Raising a lower bound with cutting planes, one fixed square at a time: 8 electrons in 5 orbitals of thiazyl fluoride

Thiazyl fluoride (FNS, SMILES N#SF). It lies in the xy plane. Bond lengths in Å: N–S 1.42. We keep 8 electrons in 5 localized RHF/cc-pVDZ orbitals, and freeze the other 24. Filled in the mean field: 1 = sp(N), 2 = pz(F), 3 = πz(N–S), 4 = π(N–S). Empty: 5 = πz*(N–S).

Let a_p and b_p remove an up and a down electron from orbital p, and E_pq = a_p†a_q + b_p†b_q. Then H = Σ h_pq E_pq + ½ Σ (pq|rs) (E_pq E_rs − δ_qr E_ps) is defined by these rounded integrals, with h_pq = h_qp and (pq|rs) = (qp|rs) = (rs|pq). Any others are set to zero. That can drop small repulsion integrals, apart from their mean field, which we add to h. With that and the rounding, this H is only a model of the active space. Energies are in millihartree.
h11 = −3655, h22 = −2802, h33 = −3114, h44 = −3428, h55 = −3110, h14 = 9, h23 = 16, h25 = 60, h35 = −437
(11|11) = 769, (11|22) = 186, (11|33) = 397, (11|44) = 544, (11|55) = 539, (22|22) = 864, (22|33) = 246, (22|44) = 229, (22|55) = 240, (33|33) = 461, (33|44) = 431, (33|55) = 450, (44|44) = 566, (44|55) = 489, (55|55) = 528
(13|13) = 26, (14|14) = 63, (15|15) = 76, (23|23) = 3, (25|25) = 14, (34|34) = 18, (35|35) = 127, (45|45) = 19
(11|23) = −22, (11|25) = −35, (11|35) = 174, (22|14) = 10, (22|23) = 12, (22|25) = 78, (22|35) = −34, (33|23) = −8, (33|25) = −20, (33|35) = 10, (44|14) = −8, (44|23) = −16, (44|25) = −26, (44|35) = 101, (55|14) = −2, (55|23) = −15, (55|25) = −28, (55|35) = 96
(12|13) = −4, (12|15) = −7, (13|15) = 43, (13|45) = −2, (14|35) = −3, (15|45) = −5, (23|25) = 2, (23|35) = −14, (24|45) = −2, (25|35) = −13, (34|45) = 10

E₀ is the lowest energy of this finite-basis H for 8 electrons with total spin 0. ⟨H⟩ is linear in the moments γ_pq = ⟨E_pq⟩ and Γ(pq|rs) = ⟨E_pq E_rs⟩ − δ_qr γ_ps, the spin-free one- and two-electron reduced density matrices (RDMs). As H is real, we can take the state to be real, with γ_pq = γ_qp and Γ(pq|rs) = Γ(rs|pq) = Γ(qp|sr). Minimizing ⟨H⟩ over all values of the moments that meet a chosen set of necessary conditions is a semidefinite program, and gives a lower bound (the variational 2-RDM method, or bootstrap).

Our operators are the excitations E_pq, the triplet excitations M_pq = √6 b_p†a_q, the singlet pairs S_pq = b_q a_p + b_p a_q, the triplet pairs T_pq = √6 a_q a_p, the hole pairs S† and T†, and c_p = √2 a_p and c†. The square roots only clear fractions. Averaging a state over all directions of its spin leaves γ and Γ unchanged, so we always do so, for trial states too. Then γ and Γ determine the averages of our operators' products. Normal ordering gives
⟨E_pq†E_rs⟩ = δ_pr γ_qs + Γ(qp|rs)
⟨M_pq†M_rs⟩ = 3δ_pr γ_qs − Γ(qp|rs) − 2Γ(qs|rp)
⟨S_pq†S_rs⟩ = Γ(pr|qs) + Γ(ps|qr)
⟨T_pq†T_rs⟩ = Γ(pr|qs) − Γ(ps|qr)
For holes, add 2δ_pq w_rs + 2δ_rs w_pq − δ_ps w_rq − δ_rq w_ps to each Γ(pq|rs), where w = δ − γ.

The N-representability conditions that we impose are:
- Sum rules, two for the number of electrons and one for the total spin: Σ γ_pp = 8, Σ_r Γ(pq|rr) = 7γ_pq and Σ_r Γ(pr|rq) = −2γ_pq.
- Box bounds: 0 ≤ γ_pp ≤ 2, 0 ≤ Γ(pp|qq) ≤ 4, and any other γ is within ±1 and Γ within ±2.
- ⟨A†A⟩ ≥ 0 for each single operator A above.
- The square O†O has ⟨O†O⟩ ≥ 0 for every real combination O of the operators in a chosen basis, so that their moment matrix ⟨A†B⟩ is positive semidefinite. It has a block for each type of operator, and the constant 1 counts as type E. Complete blocks give the P (S, T), Q (S†, T†) and G (E, M) conditions. With only two holes, Q alone would already be exact.

This H is small enough to diagonalize, so we do that first. To make a trial state, we take the main kets of the exact lowest state, and optimize and round their amplitudes. This trial state, which we don't normalize, gives an upper bound. In its kets, pq creates the singlet pair a_p†b_q† + a_q†b_p†, and pp creates a_p†b_p†.
ψ = 200|11 22 33 44⟩ − 35|11 22 44 55⟩ − 14|22 33 44 55⟩ − 5|11 22 33 55⟩ + 5|11 22 35 44⟩ − 5|11 23 44 55⟩ − 2|11 33 44 55⟩
Its energy is U ≈ −15454.889, and its correlation energy, counted from its first ket, is 29. The orbitals hold 1.99, 2.00, 1.94, 2.00 and 0.07 electrons. By the gap we mean U minus the lower bound, and by a gain or loss a rise or fall of the lower bound. We also solve with complete blocks beforehand, and use that bound and E₀ to judge our progress and decide when to stop.

We start with the operators that come nearest to annihilating ψ, those whose ⟨A†A⟩ in ψ is under 0.2 times its average over all states with this number and spin:
Block E: all but the constant, E11, E22, E33, E44, E51, E52, E53 and E54
Block M: all but M51, M52, M53 and M54
Block S: S15, S25, S35, S45, S55
Block S†: all but S33† and S55†
Block T: T15, T25, T35, T45
Block c: c5
Block c†: all but c5†
The bound is then −15972.

Instead of enlarging the basis, we now add cutting planes: single conditions ⟨O†O⟩ ≥ 0, in which O has up to 4 terms with fixed coefficients. The most violated cut on a few operators is the lowest eigenvector of their moment matrix at the minimizer. We also try 1 − θ times that matrix plus θ times the trial state's, which favours an O that nearly annihilates ψ. The eigenvectors are scaled and rounded to integers.

If the square averages to −v at the minimizer and to s in ψ, then moving the minimizer a fraction v/(v + s) of the way to ψ satisfies the cut. So its gain has the ceiling gap × v/(v + s). At each step we search all the operators, in the basis or not, for small sets that give a violated cut, and shortlist up to ten by cheap estimates that use ψ. We make their cuts for θ = 0, 0.5, 0.8 and 0.95, and discard any that the minimizer satisfies. We try the rest by solving again, and keep the best. Those that we show or work through are picked afterwards: the winner, and a random sample that favours cuts from the same set. Choices are made before rounding, and ties or very near ties are broken arbitrarily. Gains, losses and computed bounds follow from the rounded gaps, so a very small gain or loss shows as zero. Moments, matrix entries, weights and other diagnostics are each rounded from unrounded values, so they can disagree in the last digits, or show as zero when small. Numbers are computed in floating point unless they are called proved. Proved bounds are rounded outwards, and the windows between them come from the printed numbers, as do percentages. By the minimizer we mean the optimal moments, taken near their analytic centre if they aren't unique.

The dual solution is a certificate: it writes ⟨H⟩ as the bound plus nonnegative terms, such as weighted squares. A term's slack is its value in ψ, so the slacks add up to the gap and show where the bound, or ψ, falls short. In a tight certificate, an operator's square can therefore have a large weight only if the operator nearly annihilates ψ. A certificate's split into squares isn't unique, so squares that we quote in different places can come from different splits.

Step 1. The gap is 517. We try 24 cuts, and show 8.
Terms with most slack, taking at most one from each block: 127(2 + Γ(35|35)) has 211; 76(2 + Γ(15|15)) has 142.
The minimizer has Γ(15|15) = −2 (−0.13 in ψ; coefficient 76 in ⟨H⟩, counting every term with this moment) and Γ(35|35) = −2 (−0.34 in ψ; coefficient 127 in ⟨H⟩). For A = S11†, B = S33† and C = S55†,
⟨A†A⟩ = 4 − 4γ11 + 2Γ(11|11) = 0
⟨A†B⟩ = 2Γ(13|13) = 0, ⟨B†B⟩ = 4 − 4γ33 + 2Γ(33|33) = 0
⟨A†C⟩ = 2Γ(15|15) = −4, ⟨B†C⟩ = 2Γ(35|35) = −4, ⟨C†C⟩ = 4 − 4γ55 + 2Γ(55|55) = 4
In ψ, these entries are 0.02; 0.047, 0.118; −0.27, −0.674, 3.85.
θ | O | ⟨O†O⟩ | in ψ | ceiling | gain
0 | A + B + C | −12 | 2.2 | 437 | 228
0.8 | 2A + 2B + C | −28 | 1.0 | 499 | 266
0.95 | 3B + 2A + C | −36 | 0.4 | 511 | 346
0.5 | 2 E25 − 2 E35 + E52 − E53 | −28 | 2.4 | 476 | 91
0.5 | 2 M35 + M52 − M53 | −36 | 7.7 | 426 | 78
0.5 | 2 M35 − M53 | −18 | 2.5 | 454 | 190
0 | S11† + S33† + S44† + S55† | −20 | 2.1 | 468 | 152
0.5 | 2 S33† + S55† | −12 | 1.6 | 456 | 190
We keep the square of 3 S33† + 2 S11† + S55†. To see why S33† and S55† go together, note that S33†|11 22 44 55⟩ = S55†|11 22 33 44⟩. These kets have amplitudes −35 and 200 in ψ, so they cancel in S33† + 0.17 S55†. Its square averages to 0.0001 in ψ, against 0.12 for S33† alone.

Step 2. The gap is 170.8. We try 21 cuts, and show 6.
The minimizer has Γ(25|25) = −2 (−0.02 in ψ; coefficient 14 in ⟨H⟩) and Γ(25|35) = 2 (0.05 in ψ; coefficient −26 in ⟨H⟩). For A = S55, B = S22 and C = S23,
⟨A†A⟩ = 2Γ(55|55) = 0
⟨A†B⟩ = 2Γ(25|25) = −4, ⟨B†B⟩ = 2Γ(22|22) = 4
⟨A†C⟩ = 2Γ(25|35) = 4, ⟨B†C⟩ = 2Γ(22|23) = 0, ⟨C†C⟩ = Γ(22|33) + Γ(23|32) = 2
In ψ, these entries are 0.144; −0.04, 3.99; 0.096, 0.02, 1.94.
θ | O | ⟨O†O⟩ | in ψ | ceiling | gain
0 | 2A + B − C | −26 | 5.9 | 139 | 45.5
0.8 | 4A − 2C + B | −84 | 12 | 149 | 68.3
0.95 | 6A − C | −46 | 6.0 | 151 | 49.9
0.5 | 2 E25 − 2 E35 + E52 − E53 | −27 | 2.4 | 157 | 86.7
0.95 | 7 S55 − S14 − S23 | −108 | 10 | 156 | 38.6
0.8 | 2 S55 − S23 | −14 | 2.1 | 149 | 45.5
We keep the square of 2 E25 − 2 E35 + E52 − E53. Since E25 puts an electron into the nearly full pz(F), it nearly annihilates ψ, and its square averages to only 0.0014 there.

Step 3. The gap is 84.1. We try 24 cuts, and show 5.
Slack in each block or other part of the certificate, leaving out any that rounds to zero: box bounds 62, single operators 3, E 2, cuts 12, M 4, S† 1.
The minimizer has Γ(15|45) = 2 (0.00 in ψ; coefficient −10 in ⟨H⟩) and Γ(45|45) = −2 (−0.05 in ψ; coefficient 19 in ⟨H⟩). For A = M15, B = M45 and C = M54,
⟨A†A⟩ = 3γ55 − 2Γ(11|55) − Γ(15|51) = 0
⟨A†B⟩ = −2Γ(14|55) − Γ(15|54) = 0, ⟨B†B⟩ = 3γ55 − 2Γ(44|55) − Γ(45|54) = 0
⟨A†C⟩ = −3Γ(15|45) = −6, ⟨B†C⟩ = −3Γ(45|45) = 6, ⟨C†C⟩ = 3γ44 − 2Γ(44|55) − Γ(45|54) = 6
In ψ, these entries are 0.03; 0, 0.004; 0, 0.144, 5.78.
θ | O | ⟨O†O⟩ | in ψ | ceiling | gain
0 | A − B + C | −18 | 5.5 | 64 | 30.0
0.8 | 2A − 2B + C | −42 | 5.3 | 75 | 35.0
0.95 | 8B − 4A − C | −138 | 4.2 | 82 | 54.6
0.5 | 2 E45 − E51 + E54 | −12 | 3.7 | 64 | 30.0
0 | 2 S55 − S14 + S44 | −26 | 6.2 | 68 | 32.5
We keep the square of 8 M45 − 4 M15 − M54. Since M15 puts an electron into the nearly full sp(N), it nearly annihilates ψ, and its square averages to only 0.028 there.

Step 4. The gap is 29.49. We try 18 cuts, and show 5.
Terms with most slack: the square of E25 − E35 + 0.5 E52 − 0.5 E53 with weight 13 has 8; the square of S33† + 0.67 S11† + 0.33 S55† with weight 85 has 4.1; 1.0(2 + Γ(25|25)) has 2.0.
The minimizer has Γ(25|25) = −2 (−0.02 in ψ; coefficient 14 in ⟨H⟩). For A = E25 and B = E52,
⟨A†A⟩ = γ55 + Γ(25|52) = 0
⟨A†B⟩ = Γ(25|25) = −2, ⟨B†B⟩ = γ22 + Γ(25|52) = 2
In ψ, these entries are 0.0014; −0.02, 1.93.
θ | O | ⟨O†O⟩ | in ψ | ceiling | gain
0 | 2A + B | −6.0 | 1.9 | 22.4 | 1.50
0.8 | 4A + B | −14 | 1.8 | 26.1 | 1.75
0.95 | 12A + B | −46 | 1.7 | 28.4 | 1.92
0.95 | 9 S55 + S22 | −68 | 15 | 24.2 | 1.89
0.95 | 7 S22† − 6 S14† + S55† | −100 | 3.3 | 28.5 | 2.15
We keep the square of 7 S22† − 6 S14† + S55†.

Step 5. The gap is 27.34. We try 26 cuts, and show 7.
The minimizer has γ25 = 1 (0.00 in ψ; coefficient 120 in ⟨H⟩). For A = E25 and B = 1,
⟨A†A⟩ = γ55 + Γ(25|52) = 0
⟨A†B⟩ = γ25 = 1, ⟨B†B⟩ = 1
In ψ, these entries are 0.001; 0.00, 1.
θ | O | ⟨O†O⟩ | in ψ | ceiling | gain
0 | 2A − 1 | −3.0 | 1.0 | 20.5 | 1.50
0.8 | 4A − 1 | −7.0 | 1.0 | 23.9 | 1.75
0.95 | 14A − 1 | −27 | 1.2 | 26.2 | 1.93
0.95 | 25 E25 − E44 + E52 | −191 | 5.7 | 26.5 | 1.80
0 | 2 M22 + M52 | −6.0 | 5.8 | 13.9 | 1.00
0.8 | 4 M45 − M51 | −42 | 5.8 | 24.0 | 0.62
0.8 | 8 S25† + S55† | −28 | 3.9 | 24.0 | 1.75
We keep the square of 14 E25 − 1.

Step 6. The gap is 25.41. We try 29 cuts, and show 7.
The minimizer has Γ(25|25) = −1.86 (−0.02 in ψ; coefficient 14 in ⟨H⟩). For A = E25 and B = E52,
⟨A†A⟩ = γ55 + Γ(25|52) = 0
⟨A†B⟩ = Γ(25|25) = −1.86, ⟨B†B⟩ = γ22 + Γ(25|52) = 2
In ψ, these entries are 0.0014; −0.019, 1.93.
θ | O | ⟨O†O⟩ | in ψ | ceiling | gain
0 | 2A + B | −5.4 | 1.9 | 18.8 | 0.56
0.8 | 4A + B | −13 | 1.8 | 22.3 | 0.67
0.95 | 13A + B | −46 | 1.7 | 24.5 | 0.74
0.5 | 3 E45 + E51 + E54 | −15 | 3.6 | 20.5 | 0.58
0.5 | 2 M25 − M52 | −16 | 5.6 | 18.8 | 0.56
0.5 | 2 S55 + S14 + S22 | −25 | 6.4 | 20.2 | 0.59
0 | S14 + S55 | −6.0 | 2.1 | 18.8 | 0.53
We keep the square of 13 E25 + E52.

Step 7. The gap is 24.67. We try 21 cuts, and show 5.
Slack by part: box bounds 1.0, single operators 2.7, E 1.7, cuts 13.6, M 4.1, S 0.2, S† 0.9, T 0.2, c 0.1, c† 0.2.
The minimizer has Γ(25|35) = 0.32 (0.05 in ψ; coefficient −26 in ⟨H⟩) and Γ(55|55) = 0 (0.07 in ψ). For A = S55, B = S23 and C = S33,
⟨A†A⟩ = 2Γ(55|55) = 0
⟨A†B⟩ = 2Γ(25|35) = 0.64, ⟨B†B⟩ = Γ(22|33) + Γ(23|32) = 2
⟨A†C⟩ = 2Γ(35|35) = −0.56, ⟨B†C⟩ = 2Γ(23|33) = 0, ⟨C†C⟩ = 2Γ(33|33) = 4
In ψ, these entries are 0.144; 0.096, 1.94; −0.674, 0.00, 3.87.
θ | O | ⟨O†O⟩ | in ψ | ceiling | gain
0 | 6A − 2B + C | −10 | 6.4 | 15.0 | 5.50
0.5 | 6A − B + C | −8.4 | 1.8 | 20.3 | 0.00
0.8 | 11A + 2C − B | −21 | 3.1 | 21.5 | 0.00
0.95 | 5 M25 − 5 M35 + M53 | −12 | 0.2 | 24.3 | 0.00
0.5 | 11 M35 − 2 M53 + M52 | −28 | 3.1 | 22.2 | 0.00
We keep the square of 6 S55 − 2 S23 + S33. Note that S55|11 22 44 55⟩ = S33|11 22 33 44⟩. These kets have amplitudes −35 and 200 in ψ, so they cancel in S55 + 0.17 S33. Its square averages to 0.027 in ψ, against 0.14 for S55 alone.

Step 8. The gap is 19.17. We try 21 cuts, and show 8.
Terms with most slack: the square of S33† + 0.67 S11† + 0.33 S55† with weight 85 has 4.1; the square of S55 − 0.33 S23 + 0.17 S33 with weight 19 has 3.5; the square of M35 + 0.75 M33 − 0.64 M55 − 0.49 M22 + … with weight 19 has 2.6.
The minimizer has γ55 = 0 (0.07 in ψ) and Γ(25|35) = 0.13 (0.05 in ψ; coefficient −26 in ⟨H⟩). For A = E35, B = E25, C = E53 and D = E52,
⟨A†A⟩ = γ55 + Γ(35|53) = 0
⟨A†B⟩ = Γ(25|53) = 0, ⟨B†B⟩ = γ55 + Γ(25|52) = 0
⟨A†C⟩ = Γ(35|35) = −0.25, ⟨B†C⟩ = Γ(25|35) = 0.125, ⟨C†C⟩ = γ33 + Γ(35|53) = 2
⟨A†D⟩ = Γ(25|35) = 0.125, ⟨B†D⟩ = Γ(25|25) = −0.077, ⟨C†D⟩ = γ23 + Γ(25|53) = 0, ⟨D†D⟩ = γ22 + Γ(25|52) = 2
In ψ, these entries are 0.06258; −0.0089, 0.0014; −0.337, 0.0481, 1.928; 0.048, −0.0193, 0, 1.927.
θ | O | ⟨O†O⟩ | in ψ | ceiling | gain
0 | 11A − 6B + 2C − D | −7.7 | 1.2 | 16.6 | 0.00
0.5 | 11A − 7B + 2C − D | −8.3 | 1.1 | 16.9 | 0.00
0.8 | 16A − 11B + 3C − D | −18 | 1.1 | 18.1 | 0.00
0.95 | 29B − 18A − 4C + D | −40 | 1.0 | 18.7 | 2.66
0 | 11 M35 − 6 M25 − 2 M53 + M52 | −23 | 2.6 | 17.2 | 0.00
0.8 | 13 S55 + 2 S33 + S11 | −12 | 2.0 | 16.4 | 0.00
0.5 | 5 S33† + 3 S11† − 3 S23† + S55† | −4.0 | 0.10 | 18.7 | 0.00
0.95 | 14 S33† + 8 S11† + 3 S55† | −18 | <0.1 | 19.2 | 0.00
We keep the square of 29 E25 − 18 E35 − 4 E53 + E52. Note that E35|11 22 44 55⟩ = E53|11 22 33 44⟩. These kets have amplitudes −35 and 200 in ψ, so they cancel in E35 + 0.17 E53. Its square averages to 0.0037 in ψ, against 0.063 for E35 alone.

Step 9. The gap is 16.51. We try 16 cuts, and show 6.
The minimizer has Γ(25|35) = 0.65 (0.05 in ψ; coefficient −26 in ⟨H⟩). For A = S55 and B = S23,
⟨A†A⟩ = 2Γ(55|55) = 0
⟨A†B⟩ = 2Γ(25|35) = 1.30, ⟨B†B⟩ = Γ(22|33) + Γ(23|32) = 2
In ψ, these entries are 0.144; 0.096, 1.94.
θ | O | ⟨O†O⟩ | in ψ | ceiling | gain
0 | 2A − B | −3.2 | 2.1 | 10.0 | 0.72
0.5 | 3A − B | −5.8 | 2.7 | 11.3 | 0.87
0.8 | 4A − B | −8.4 | 3.5 | 11.7 | 0.95
0.95 | 7A − B | −16 | 7.7 | 11.1 | 1.04
0.95 | 7 E15 + E51 | −26 | 0.5 | 16.2 | 1.20
0 | 2 M15 − M51 | −18 | 4.3 | 13.3 | 0.97
We keep the square of 7 E15 + E51. Note that E15|22 33 44 55⟩ = E51|11 22 33 44⟩. These kets have amplitudes −14 and 200 in ψ, so they cancel in E15 + 0.07 E51. Its square averages to 0.000006 in ψ, against 0.0094 for E15 alone.

Step 10. The gap is 15.31. We try 18 cuts, and show 7.
Slack by part: box bounds 0.2, single operators 0.7, E 2.0, cuts 6.5, M 4.6, S† 1.2, c† 0.1.
The minimizer has γ33 = 2 (1.94 in ψ). For A = S33†, B = S11† and C = S55†,
⟨A†A⟩ = 4 − 4γ33 + 2Γ(33|33) = 0
⟨A†B⟩ = 2Γ(13|13) = 0, ⟨B†B⟩ = 4 − 4γ11 + 2Γ(11|11) = 0
⟨A†C⟩ = 2Γ(35|35) = −0.476, ⟨B†C⟩ = 2Γ(15|15) = −0.286, ⟨C†C⟩ = 4 − 4γ55 + 2Γ(55|55) = 4
In ψ, these entries are 0.118; 0.0472, 0.019; −0.674, −0.2696, 3.85.
θ | O | ⟨O†O⟩ | in ψ | ceiling | gain
0 | 6A + 4B + C | −4.0 | 0.42 | 13.9 | 4.53
0.5 | 5A + 3B + C | −2.5 | 0.03 | 15.1 | 5.50
0.95 | 9A + 6B + 2C | −8.0 | <0.01 | 15.3 | 6.42
0.8 | 40 E25 + E52 | −4.2 | 2.6 | 9.5 | 0.09
0.8 | 40 M25 − M52 | −12 | 7.9 | 9.2 | 0.41
0 | 7 M35 − M53 | −4.0 | 0.47 | 13.7 | 1.39
0.8 | 12 S55 + 2 S33 + S11 | −10 | 1.6 | 13.2 | 0.75
We keep the square of 9 S33† + 6 S11† + 2 S55†.

Step 11. The gap is 8.89. We try 22 cuts, and show 5.
Terms with most slack: the square of E25 − E35 + 0.5 E52 − 0.5 E53 with weight 3.3 has 1.9; the square of M45 − 0.5 M15 − 0.12 M54 with weight 25 has 1.6; the square of S33† + 0.67 S11† + 0.33 S55† with weight 26 has 1.2.
The minimizer has γ55 = 0.16 (0.07 in ψ) and γ35 = 0.00 (0.04 in ψ; coefficient −874 in ⟨H⟩). For A = T23† and B = T25†,
⟨A†A⟩ = 6 − 3γ22 − 3γ33 + Γ(22|33) − Γ(23|32) = 0
⟨A†B⟩ = −3γ35 + Γ(22|35) − Γ(23|52) = 0.094, ⟨B†B⟩ = 6 − 3γ22 − 3γ55 + Γ(22|55) − Γ(25|52) = 0
In ψ, these entries are 0; 0, 0.
θ | O | ⟨O†O⟩ | in ψ | ceiling | gain
0 | A − B | −0.19 | 0 | 8.9 | 4.40
0.5 | 5 M45 + 4 M15 − M51 − M54 | −24 | 7.4 | 6.8 | 0.53
0 | 4 M25 − M52 | −3.2 | 5.4 | 3.3 | 0.90
0.5 | 7 S22† + S55† | −7.5 | 3.3 | 6.2 | 1.90
0 | T13† + T15† − T45† | −0.28 | 0 | 8.9 | 1.39
We keep the square of T23† − T25†.

Steps 12 to 14, showing only what we keep:
step | gap | θ | O | ⟨O†O⟩ | in ψ | ceiling | gain
12 | 4.49 | 0.8 | 5 S44† + 4 S33† + S55† | −3.9 | 0.12 | 4.4 | 1.57
13 | 2.917 | 0.8 | 10 S11† − 9 S14† + S55† | −7.8 | 0.35 | 2.79 | 0.818
14 | 2.099 | 0.95 | 40 S22† + S55† | −17 | 1.4 | 1.94 | 0.659

With 14 cuts, the bound is −15456.329 and the gap is 1.440. We stop here to keep the program small. These are the cuts' weights in the final certificate, and what each is now worth:
step | gain when added | weight now | loss if removed now
1 | 346 | 0.069 | 0.179
2 | 86.7 | 0 | 0.000
3 | 54.6 | 0 | 0.000
4 | 2.15 | 0.012 | 0.558
5 | 1.93 | 0.071 | 1.89
6 | 0.74 | 0 | 0.000
7 | 5.50 | 0 | 0.000
8 | 2.66 | 0.10 | 4.73
9 | 1.20 | 0 | 0.000
10 | 6.42 | 1.3 | 10.78
11 | 4.40 | 70 | 1.62
12 | 1.57 | 0.95 | 2.32
13 | 0.818 | 0.27 | 1.477
14 | 0.659 | 0.050 | 0.659
Putting the cuts' terms into the basis instead (11 more operators), so that the solver can choose the coefficients, leaves a gap of 0.035.

For comparison, we can always take the most violated cut that we find, with θ = 0. To offset the factors √6, we divide the violations in blocks M, T and T† by 3 before comparing them. That gives these cuts and gaps: 2 S55 − S14 + S22 − S23 → 463; 2 S55 + S11 + S14 − S23 → 435; 2 S55 + S11 − S14 + S44 → 367; 2 S55 + S11 + S22 + S33 → 325; 2 S55 − S22 + S33 − S44 → 274.1; 2 S55 − S23 + S33 → 259.9; 2 S55 + S14 + S33 + S44 → 178.6; 2 S55 − S14 + S23 + S33 → 164.4; S11† + S25† + S33† + S55† → 160.4; S11† − S25† + S33† + S55† → 109.1. After as many cuts, the search above had 8.89.

Completing every block, which gives all of P, Q and G, would leave a gap of 0.035. Adding the T1 and T2 conditions as well, ⟨O†O + OO†⟩ ≥ 0 for every cubic O, would leave 0.035.

The sum-of-squares certificate for the conditions that we chose, rounded to rational numbers and verified in exact arithmetic, proves E₀ ≥ −15456.330.

With the trial state, we have proved −15456.330 ≤ E₀ ≤ −15454.889, a window of 1.441, or 5.0% of ψ's correlation energy. Our earlier diagonalization gave E₀ ≈ −15454.925, so the lower bound is off by 1.405 and the upper by 0.036.